Closing an energy window from both sides: 8 electrons in 8 orbitals of ZnO(CO) with its Zn–C bond stretched to 2.10 Å

ZnO(CO), linear at the metal, with its Zn–C bond stretched from 1.82 to 2.10 Å. It lies along z. Bond lengths in Å: Zn–O2 1.61; C–O4 1.15. We keep 8 electrons in 8 localized RHF/def2-SVP orbitals, and freeze the other 44. Filled in the mean field: 1 = πx(C–O4), 2 = πy(C–O4), 3 = σ(Zn–C), 4 = σ(Zn–O2). Empty: 5 = πx*(C–O4), 6 = πy*(C–O4), 7 = px(Zn), 8 = σ*(Zn–O2).

H = Σ h_pq E_pq + ½ Σ (pq|rs)(E_pq E_rs − δ_qr E_ps), where E_pq = a_p†a_q + b_p†b_q, and a and b annihilate up and down electrons. Our bounds are for this finite model, defined by these rounded integrals, with h_pq = h_qp, (pq|rs) = (qp|rs) = (rs|pq) and all others zero. Repulsion integrals under 4 were replaced by their mean field. All energies are in millihartree.
h11 = −3504, h22 = −3504, h33 = −3226, h44 = −2360, h55 = −3065, h66 = −3065, h77 = −1639, h88 = −1577, h15 = 79, h17 = 61, h26 = 79, h34 = −2, h38 = 140, h48 = 69, h57 = −18
(11|11) = 643, (11|22) = 588, (11|33) = 363, (11|44) = 133, (11|55) = 531, (11|66) = 496, (11|77) = 171, (11|88) = 150, (22|22) = 643, (22|33) = 363, (22|44) = 133, (22|55) = 496, (22|66) = 531, (22|77) = 169, (22|88) = 150, (33|33) = 639, (33|44) = 198, (33|55) = 503, (33|66) = 503, (33|77) = 262, (33|88) = 228, (44|44) = 708, (44|55) = 159, (44|66) = 159, (44|77) = 363, (44|88) = 481, (55|55) = 579, (55|66) = 530, (55|77) = 209, (55|88) = 182, (66|66) = 579, (66|77) = 205, (66|88) = 182, (77|77) = 351, (77|88) = 327, (88|88) = 382
(12|12) = 27, (13|13) = 16, (15|15) = 144, (16|16) = 14, (23|23) = 16, (25|25) = 14, (26|26) = 144, (35|35) = 69, (36|36) = 69, (37|37) = 7, (38|38) = 13, (47|47) = 20, (48|48) = 124, (56|56) = 24, (57|57) = 4, (78|78) = 44
(11|15) = −111, (11|17) = −19, (11|26) = −95, (11|34) = −4, (11|38) = −30, (11|48) = 14, (11|57) = −9, (22|15) = −95, (22|17) = −17, (22|26) = −111, (22|34) = −4, (22|38) = −30, (22|48) = 14, (22|57) = −9, (33|15) = 105, (33|17) = −9, (33|26) = 105, (33|38) = −57, (33|48) = 28, (33|57) = −14, (44|15) = 18, (44|17) = 5, (44|26) = 18, (44|34) = −17, (44|38) = 25, (44|48) = −180, (55|15) = 24, (55|17) = −18, (55|26) = 15, (55|34) = −5, (55|38) = −48, (55|48) = 19, (55|57) = −19, (66|15) = 15, (66|17) = −16, (66|26) = 24, (66|34) = −5, (66|38) = −48, (66|48) = 19, (66|57) = −16, (77|15) = 28, (77|17) = 4, (77|26) = 27, (77|38) = 12, (77|48) = −14, (88|15) = 23, (88|17) = 4, (88|26) = 23, (88|34) = −6, (88|38) = 16, (88|48) = −87
(12|16) = −8, (12|25) = −8, (12|56) = 17, (13|35) = 31, (13|58) = −5, (13|78) = 4, (15|26) = 117, (15|38) = −14, (15|48) = 4, (15|57) = −9, (16|25) = 14, (16|56) = 4, (18|35) = −5, (23|36) = 31, (23|68) = −5, (25|56) = 4, (26|38) = −14, (26|48) = 4, (26|57) = −7, (28|36) = −5, (34|48) = 12, (35|37) = 5, (35|47) = 5, (35|58) = −11, (35|78) = 9, (36|68) = −11, (37|47) = 6, (37|78) = 11, (38|48) = −7, (47|78) = 17, (48|57) = −4

We want a narrow window on the energy E of the lowest singlet. Is the lower bound or the trial state more at fault? The variational 2-RDM (two-electron reduced density matrix) lower bound, or bootstrap, is a semidefinite program. Its unknowns are the one- and two-body moments (expectation values), and it minimizes ⟨H⟩ under conditions that the true state meets. The moments that it finds, the minimizer, need not be those of any state. They can be taken real, and averaged over spin rotations and the changes of orbitals' signs that leave H unchanged. We start with the sum rules ⟨N⟩ = 8, ⟨E_pq N⟩ = 8⟨E_pq⟩ and ⟨S²⟩ = 0, and with ⟨O†O⟩ ≥ 0 for every O that removes two electrons (the P condition), adds two (Q) or moves one (G). At each step we try further conditions, going on to larger ones, up to a limit, if none gains much. We shortlist them by their results, and from that list keep the cheapest that gains at least nine tenths as much as the best. We then try some larger trial states, and take the smallest that would gain more than that condition did. As if full CI were out of reach, we allow at most 1499 coefficients.

For orbital 1, say, α1 = a1†a1, β1 = b1†b1, α1′ = 1 − α1, n1 = E11, m1 = 2 − n1, S1 is its spin, and z1, s1 and d1 project on zero, single and double occupation. A configuration lists the number of electrons in each orbital. The upper bound comes from a cheap configuration-interaction (CI) trial state, here CI in the configurations 22220000, 11221100, 02222000, 20220200, 22200002, 22022000 and 22020200, at −15638.273. Its main configurations, with their weights rounded down, are 22220000 94.9%, 11221100 1.6%, 02222000 1.0%, 20220200 1.0%, 22200002 0.61%, 22022000 0.32%. We start from the minimizer's likeliest configuration, and add others, now and later, in order of their gains in perturbation theory. Numbers are computed in floating point unless they are called proved. Proved bounds are rounded outwards. Unproved energies and gains can be off by 1 in their last digit, as we round them so that they add up. Working uses the printed numbers, an expectation value given without working uses the unrounded moments, and a 0 may be a small number rounded.

Step 1. P, Q and G give −15657.162, which leaves a gap of 18.889. We show a few of the moments, rounded, in units of 10⁻⁵. We mostly pick ones that differ a lot from the trial state's, or that a test below depends on.
moment | meaning | trial state | minimizer
n5 | electrons in πx*(C–O4) | 4406 | 7256
n6 | electrons in πy*(C–O4) | 4406 | 7001
z3 | σ(Zn–C) empty | 641 | 1139
S2·S3 | spin correlation of πy(C–O4) and σ(Zn–C) | 0 | −148
S3·S6 | spin correlation of σ(Zn–C) and πy*(C–O4) | 0 | 142
E62 | an electron from πy(C–O4) to πy*(C–O4) | 0 | 2808
E51E62 | electrons from πx(C–O4) to πx*(C–O4) and from πy(C–O4) to πy*(C–O4) | −24468 | −29462
Against the trial state, the minimizer changes the terms of H that move no electrons by +32.46. Among the others, it saves most on moving two electrons from πx(C–O4) and πy(C–O4) to πx*(C–O4) and πy*(C–O4) (−11.96), then an electron from πy(C–O4) to πy*(C–O4) (−7.53), then an electron from πx(C–O4) to πx*(C–O4) (−7.30).
With K = n5 + n6 + n7 + n8 electrons excited, ⟨K(K − 1)⟩/⟨K⟩ would be 1 for double excitations alone. It is 1.00 in the trial state and 1.84 in the minimizer, whose excitations come in larger bunches.

Erdahl's T1 condition is ⟨O†O + OO†⟩ ≥ 0 for any sum O of products of three annihilators. The three-body terms cancel. T2 is like T1, but for products of a creator followed by two annihilators. The negative eigenvalues of the whole T1 matrix, over spin orbitals, add up to −21771 in those units, with most weight on products of the orbitals 356 (16%), 148 (7%), 248 (6%) and 348 (6%). Those of T2 add up to −105939, led by 2†35 (4%), 3†12 (4%), 1†36 (4%) and 2†36 (3%).

To find the numbered tests, we scan thousands of simple inequalities at the minimizer, and pick a few that it breaks, favouring short ones with a large estimated gain.

(1) The spin of σ(Zn–C) can't pair fully with πx(C–O4) and πy(C–O4) at once. They have spin j ≤ 1, and its product with a spin ½ is at least −(j + 1)/2. So S3·(S1 + S2) ≥ −s3.
⟨s3 + S1·S3 + S2·S3⟩ = 73 + (−123) + (−148) = −198, which is impossible. The trial state gives 0.

(2) X = β3′ + β6 − α3′ takes integer values, so X(X − 1) ≥ 0.
⟨½X(X − 1)⟩ = ⟨α3′ − α3′β3′ − α3′β6 + β3′β6⟩ = 1175 − 1139 − 1034 + 939 = −59, which is impossible. The trial state gives 0.

Three sets in braces give the orbitals for each of O's three factors. Doublet or quartet limits O to that spin. We can ask that a few orbitals have a positive reduced density matrix, with only the electron numbers and spins that the other orbitals can complete. Its higher moments are new unknowns, shared with any other condition on those orbitals.
A condition's cost is its number of Lagrange multipliers: one for an equation or inequality, and r(r + 1)/2 for each spin block with r rows, which makes 6304 for P, Q and G. Its least eigenvalue is that of its matrix at the current minimizer, in the moments' units, with a row for each distinct product of operators. Its gain is the rise in the bound when we add it and solve again. A density matrix has a row for each allowed state. Higher moments are chosen to make the least eigenvalue as large as possible, even where kept conditions share them.
To search for good orbitals for a type of condition, we estimate the gains of many choices, solve with up to three of the most promising, and list the best. Other candidates may just take the orbitals of a numbered test. In all we solve with 9 conditions, and list 6.
condition | cost | least eigenvalue | gain
(2) alone | 1 | – | 0.052
(1) alone | 1 | – | 0.227
quartet T2 on {2,3}†{1,3,5}{2,3,5} | 78 | −165 | 0.233
density matrix of {1,3,6} | 105 | −41 | 0.597
(1) for every choice of orbitals | 168 | – | 0.230
doublet T1 on {1,5}{1,3,6}{2,3,5,6} | 435 | −550 | 1.956
We keep doublet T1 on {1,5}{1,3,6}{2,3,5,6}, and the gap falls to 16.933.

We can also lower the upper bound. The trial state has 8 coefficients, one for each spin-adapted configuration, and we try some with more.
trial state | coefficients | fall in energy
the same CI with 01222100, 10221200, 12221000, 21220100, 00222200, 11201102, 12121001 and 21120101 added | 19 | 8.380
CISD (up to two electrons moved from 22220000) | 153 | 4.731
multireference CISD (up to two electrons moved from 22220000 or 11221100) | 508 | 10.249
CI with at most two singly occupied orbitals | 630 | −16.428
We move to the same CI with 01222100, 10221200, 12221000, 21220100, 00222200, 11201102, 12121001 and 21120101 added, at −15646.653, and the gap falls to 8.553.

Step 2. The unit is now 10⁻⁴.
moment | meaning | trial state | minimizer
d6 | πy*(C–O4) doubly occupied | 165 | 199
m2m3 | holes in πy(C–O4) times holes in σ(Zn–C) | 2 | 176
m2n6 | holes in πy(C–O4) times electrons in πy*(C–O4) | 788 | 966
m4n6 | holes in σ(Zn–O2) times electrons in πy*(C–O4) | 3 | 186
E61E52 | electrons from πx(C–O4) to πy*(C–O4) and from πy(C–O4) to πx*(C–O4) | 863 | 593
⟨K(K − 1)⟩/⟨K⟩ is 1.78, against 1.05 in the trial state.

The negative eigenvalues of T1 add up to −1434, led by 468 (8%), 458 (6%), 356 (6%) and 348 (6%). Those of T2 add up to −8362, led by 2†35 (3%), 3†12 (2%), 3†26 (2%) and 1†36 (2%).

(3) This tests the amplitude for moving a pair from σ(Zn–C) to πy*(C–O4) with the T1 operators u = a2a6b6 and v = a2a3b3, writing (u,v) for ⟨u†v + vu†⟩.
(u,u) = ⟨α2α6β6 + α2′α6′β6′⟩ = ⟨α2′ − α2′α6 − α2′β6 + α6β6⟩ = 308 − 304 − 179 + 199 = 24
(v,v) = ⟨α2α3β3 + α2′α3′β3′⟩ = ⟨1 − α2′ − α3′ − β3′ + α2′α3′ + α2′β3′ + α3′β3′⟩ = 10000 − 308 − 103 − 103 + 44 + 44 + 102 = 9676
(u,v) = ⟨a6†b6†b3a3⟩ = −694
For O = 15u + v, (O,O) = 225(24) + 9676 + 30(−694) = −5744, which is impossible. The trial state gives 546.

(4) W = 3 S2·S6 − 5 S1·S6 vanishes unless πy*(C–O4) has an unpaired electron. If only orbital 2 has one too, W ≥ −9/4, and if only 1 has, W ≥ −5/4. If both have, W is −½ in the quartet and −3 or 4 in the doublets. So W ≥ −3 s6.
⟨3 s6 + 3 S2·S6 − 5 S1·S6⟩ = 3(275) + 3(−188) − 5(70) = −89, which is impossible. The trial state gives 39. Mixing in 89/128 ≈ 70% of the trial state would repair it, so alone it can close at most that much of the gap.

Braces limit O to some orbitals.
We solve with 11 conditions, and list 8.
condition | cost | least eigenvalue | gain
(4) alone | 1 | – | 0.033
T1 on {2,3,6} | 37 | −28 | 0.135
density matrix of {1,3,6} | 105 | −1.1 | 0.128
density matrix of {1,2,6} | 105 | −1.9 | 0.093
density matrix of {2,3,6} | 105 | −3.0 | 0.304
(3) for every choice of orbitals | 336 | – | 0.140
quartet T2 on {3,5,6,8}†{1,3,5,6}{2,3,5,6} | 820 | −30 | 1.131
T1 on {2,3,4,6,8} | 875 | −44 | 0.605
We keep quartet T2 on {3,5,6,8}†{1,3,5,6}{2,3,5,6}, and the gap falls to 7.422.

trial state | coefficients | fall in energy
the same CI with 21022100 and 12021200 added | 21 | 0.575
multireference CISD (up to two electrons moved from 22220000, 11221100 or 02222000) | 560 | 2.275
CISDT (up to three electrons moved from 22220000) | 569 | 0.914
CISDTQ (up to four electrons moved from 22220000) | 1195 | 2.899
We move to multireference CISD (up to two electrons moved from 22220000, 11221100 or 02222000), at −15648.928, and the gap falls to 5.147.

Step 3. The unit is now 10⁻⁵.
moment | meaning | trial state | minimizer
m3m4 | holes in σ(Zn–C) times holes in σ(Zn–O2) | 20 | 1301
m3n8 | holes in σ(Zn–C) times electrons in σ*(Zn–O2) | 74 | 1450
m4n7 | holes in σ(Zn–O2) times electrons in px(Zn) | 51 | 456
m4n8 | holes in σ(Zn–O2) times electrons in σ*(Zn–O2) | 2697 | 2989
E62² | a pair from πy(C–O4) to πy*(C–O4) | −21494 | −23961
Against the trial state, the minimizer changes the terms of H that move no electrons by +10.74. Among the others, it saves most on moving a pair from πy(C–O4) to πy*(C–O4) (−3.55), then a pair from πx(C–O4) to πx*(C–O4) (−2.74), then two electrons from πx(C–O4) and πy(C–O4) to πx*(C–O4) and πy*(C–O4) (−2.15).
⟨K(K − 1)⟩/⟨K⟩ is 1.48, against 1.06 in the trial state.

The negative eigenvalues of T1 add up to −9092, led by 356 (9%), 348 (9%), 148 (8%) and 468 (6%). Those of T2 add up to −45746, led by 3†48 (3%), 8†38 (3%), 3†38 (2%) and 5†48 (2%).

(5) X = β7 + α8 − α4′ takes integer values, so X(X − 1) ≥ 0.
⟨½X(X − 1)⟩ = ⟨α4′ − α4′β7 − α4′α8 + β7α8⟩ = 774 − 115 − 751 + 75 = −17, which is impossible. The trial state gives 3.8. So alone it can close at most 17/20.8 ≈ 82% of the gap.

(6) This tests the amplitude for moving a pair from σ(Zn–O2) to σ*(Zn–O2) with the T1 operators u = a4b4a7, v = a4b4a5 and w = a7a8b8.
(u,u) = ⟨α4β4α7 + α4′β4′α7′⟩ = ⟨α7 + α4′β4′ − α4′α7 − β4′α7⟩ = 672
(v,v) = ⟨α4β4α5 + α4′β4′α5′⟩ = ⟨α5 + α4′β4′ − α4′α5 − β4′α5⟩ = 3821
(w,w) = ⟨α7α8β8 + α7′α8′β8′⟩ = ⟨1 − α7 − α8 − β8 + α7α8 + α7β8 + α8β8⟩ = 99216
(u,v) = ⟨a7†a5 − a7†a5α4′ − a7†a5β4′⟩ = 280
(u,w) = ⟨a8†b8†b4a4⟩ = −8499
(v,w) = 0
For O = 12u − v + w, (O,O) = 144(672) + 3821 + 99216 − 24(280) + 24(−8499) − 2(0) = −10891, which is impossible. The trial state gives 3685.

T2′ extends T2 by letting each of its two squares add its own single annihilators, on any of the same orbitals, to O.
We solve with 18 conditions, and list 9. From a long list like this one we also drop some at random, but never the best of all.
condition | cost | least eigenvalue | gain
(5) alone | 1 | – | 0.014
(6) with any coefficients | 6 | −76 | 0.104
T1 on {4,8}{4,8}{5,7} | 39 | −82 | 0.165
density matrix of {4,7,8} | 105 | −9.0 | 0.162
quartet T2 on {3,8}†{1,2,3,8}{2,3,4,5,6,8} | 666 | −145 | 0.546
T1 on {2,3,4,6,8} | 875 | −268 | 0.240
density matrix of {2,3,6,8} | 945 | −8.9 | 0.518
T2′ on {3,8}†{1,2,3,8}{3,5,6,8} | 2697 | −371 | 0.699
quartet T2 on {1,2,3,6,8}†{1,3,5,6,8}{2,3,5,6,8} | 2850 | −308 | 0.954
We keep quartet T2 on {1,2,3,6,8}†{1,3,5,6,8}{2,3,5,6,8}, and the gap falls to 4.193.

trial state | coefficients | fall in energy
the same CI with 20200202, 20022200 and 22000202 added | 563 | 0.446
the same CI with 20200202, 20022200, 22000202, 22002002, 01202102, 10201202, 12201002 and 21200102 added | 568 | 0.594
CISDTQ (up to four electrons moved from 22220000) | 1195 | 0.624
The condition gained more, so the trial state stays.

Step 4. The unit is now 10⁻⁴.
moment | meaning | trial state | minimizer
m3m4 | holes in σ(Zn–C) times holes in σ(Zn–O2) | 2 | 107
m3n8 | holes in σ(Zn–C) times electrons in σ*(Zn–O2) | 7 | 101
m4n7 | holes in σ(Zn–O2) times electrons in px(Zn) | 5 | 42
m4n8 | holes in σ(Zn–O2) times electrons in σ*(Zn–O2) | 270 | 305
E51E62 | electrons from πx(C–O4) to πx*(C–O4) and from πy(C–O4) to πy*(C–O4) | −2865 | −2991
⟨K(K − 1)⟩/⟨K⟩ is 1.34, against 1.06 in the trial state.

The negative eigenvalues of T1 add up to −466, led by 478 (10%), 356 (7%), 137 (5%) and 458 (5%). Those of T2 add up to −2162, led by 3†48 (4%), 8†47 (3%), 6†37 (2%) and 3†35 (2%).

(7) This tests the spins and occupations of σ(Zn–O2), px(Zn) and σ*(Zn–O2) with the T1 operators u = a4a7b8 and v = b4a7a8.
(u,u) = ⟨α4α7β8 + α4′α7′β8′⟩ = ⟨α4′ − α4′α7 − α4′β8 + α7β8⟩ = 79 − 11 − 75 + 5 = −2, which is already impossible
(v,v) = ⟨β4α7α8 + β4′α7′α8′⟩ = ⟨β4′ − β4′α7 − β4′α8 + α7α8⟩ = 79 − 11 − 75 + 7 = 0
(u,v) = ⟨−a4†b8†b4a8⟩ = −2
For O = u + v, (O,O) = −2 + 0 + 2(−2) = −6, which is impossible. The trial state gives 0.5.

Three-positivity is ⟨O†O⟩ ≥ 0 for every O with terms of degree one and three, with the three-body moments as new unknowns.
We solve with 17 conditions, and list 9.
condition | cost | least eigenvalue | gain
density matrix of {4,7,8} | 105 | −0.80 | 0.255
(7) for every choice of orbitals | 168 | – | 0.085
T2′ on {1,5,6,7}†{1,2}{5,6} | 1039 | −4.3 | 0.062
density matrices of {1,2,5,6} and {4,5,7,8} | 1890 | −0.40 | 1.256
T2′ on {3,8}†{1,2,3,8}{3,5,6,8} | 2697 | −1.8 | 0.021
quartet T2 on {3,4,8}†{1,3,4,5,6,7,8}{2,3,4,5,6,7,8} | 3570 | −7.6 | 0.187
three-positivity on {1,2,5,6} | 5732 | −9.0 | 0.868
T1 on {1,3,4,5,6,7,8} | 6958 | −11 | 0.574
T2′ on {1,2,3,5,6} | 10455 | −27 | 1.279
The last addition has raised the gain of the density matrix of {4,7,8} from 0.162 to 0.255. We keep the density matrices of {1,2,5,6} and {4,5,7,8}, and the gap falls to 2.937.

trial state | coefficients | fall in energy
the same CI with 20200202, 20022200 and 22000202 added | 563 | 0.446
the same CI with 20200202, 20022200, 22000202, 22002002, 01202102, 10201202, 12201002 and 21200102 added | 568 | 0.594
CISDTQ (up to four electrons moved from 22220000) | 1195 | 0.624
The condition gained more, so the trial state stays.

Step 5. The unit is now 10⁻⁵.
moment | meaning | trial state | minimizer
m4n6 | holes in σ(Zn–O2) times electrons in πy*(C–O4) | 35 | 1346
m4n8 | holes in σ(Zn–O2) times electrons in σ*(Zn–O2) | 2697 | 3079
n6n8 | electrons in πy*(C–O4) times electrons in σ*(Zn–O2) | 56 | 1319
E43 | an electron from σ(Zn–C) to σ(Zn–O2) | 155 | 339
E62² | a pair from πy(C–O4) to πy*(C–O4) | −21494 | −22527
Against the trial state, the minimizer changes the terms of H that move no electrons by +6.34. Among the others, it saves most on moving a pair from πy(C–O4) to πy*(C–O4) (−1.49), then a pair from σ(Zn–O2) to σ*(Zn–O2) (−1.20), then two electrons from πx(C–O4) and πy(C–O4) to πx*(C–O4) and πy*(C–O4) (−0.94).
⟨K(K − 1)⟩/⟨K⟩ is 1.32, against 1.06 in the trial state.

The negative eigenvalues of T1 add up to −3873, led by 458 (9%), 348 (8%), 236 (6%) and 248 (6%). Those of T2 add up to −18610, led by 2†48 (3%), 8†48 (3%), 3†48 (2%) and 6†48 (2%).

(8) This tests the amplitude for moving an electron from σ(Zn–C) to σ(Zn–O2) with the T1 operators u = a4a7b8, v = a3a7b8 and w = a4b4a7.
(u,u) = ⟨α4α7β8 + α4′α7′β8′⟩ = ⟨α4′ − α4′α7 − α4′β8 + α7β8⟩ = 818 − 46 − 756 + 13 = 29
(v,v) = ⟨α3α7β8 + α3′α7′β8′⟩ = ⟨α3′ − α3′α7 − α3′β8 + α7β8⟩ = 933 − 57 − 312 + 13 = 577
(w,w) = ⟨α4β4α7 + α4′β4′α7′⟩ = ⟨α7 + α4′β4′ − α4′α7 − β4′α7⟩ = 106 + 756 − 46 − 37 = 779
(u,v) = ⟨−a4†a3 + a4†a3α7 + a4†a3β8⟩ = −169 + (−22) + 58 = −133
(u,w) = ⟨b8†b4α4′ − b8†b4α7⟩ = −127 − 0 = −127
(v,w) = ⟨−a3†b8†b4a4⟩ = 1
For O = 6u + v + w, (O,O) = 36(29) + 577 + 779 + 12(−133) + 12(−127) + 2(1) = −718, which is impossible. The trial state gives 587. So alone it can close at most 718/1305 ≈ 55% of the gap.

We solve with 12 conditions, and list 9.
condition | cost | least eigenvalue | gain
(8) alone | 1 | – | 0.037
(8) with any coefficients | 6 | −22 | 0.039
density matrix of {3,4,7,8} | 945 | −5.0 | 0.478
doublet T1 on {3,4,8}{1,3,4,7}{3,5,7,8} | 1485 | −107 | 0.185
T1 on {1,3,4,6,7,8} | 2695 | −72 | 0.134
three-positivity on {3,4,7,8} | 5732 | −389 | 0.445
T2′ on {1,2,3,5,6} | 10455 | −72 | 0.250
all of T1 | 15792 | −157 | 0.506
T2 on {1,2,3,4,5,7,8}†{3,4,7,8}{3,4,5,6,7,8} | 30051 | −255 | 0.350
We keep the density matrix of {3,4,7,8}, and the gap falls to 2.459.

trial state | coefficients | fall in energy
the same CI with 20200202, 20022200 and 22000202 added | 563 | 0.446
the same CI with 20200202, 20022200, 22000202, 22002002, 01202102, 10201202, 12201002 and 21200102 added | 568 | 0.594
CISDTQ (up to four electrons moved from 22220000) | 1195 | 0.624
We move to the same CI with 20200202, 20022200, 22000202, 22002002, 01202102, 10201202, 12201002 and 21200102 added, at −15649.522, and the gap falls to 1.865.

We stop here, at our limit of five steps.

These five additions cost 6940. Leaving out each addition in turn would lose 0.029, 0.002, 0.469, 1.108 and 0.478. For comparison, with the last trial state, P, Q and G would leave 3.051 with all of T1 at a cost of 15792, or 0.540 with all of T2′ at a cost of 164856.

For the conditions that we kept, the Lagrange multipliers write H as a constant plus terms with nonnegative expectation values (a sum-of-squares certificate, too long to print). Rounding them and the trial state, checking in exact arithmetic and rounding the result outwards proves −15651.388 ≤ E ≤ −15649.521.
Evaluating the certificate in the trial state shows where the remaining gap is, rounded so as to add up: 0.109 in P, 0.093 in Q, 0.836 in G, 0.049 in doublet T1 on {1,5}{1,3,6}{2,3,5,6}, 0.017 in quartet T2 on {3,5,6,8}†{1,3,5,6}{2,3,5,6}, 0.271 in quartet T2 on {1,2,3,6,8}†{1,3,5,6,8}{2,3,5,6,8}, 0.365 in the density matrices of {1,2,5,6} and {4,5,7,8} and 0.125 in the density matrix of {3,4,7,8}. Full CI, which is affordable here, gives −15649.639, so 0.117 of the gap is the trial state's own error.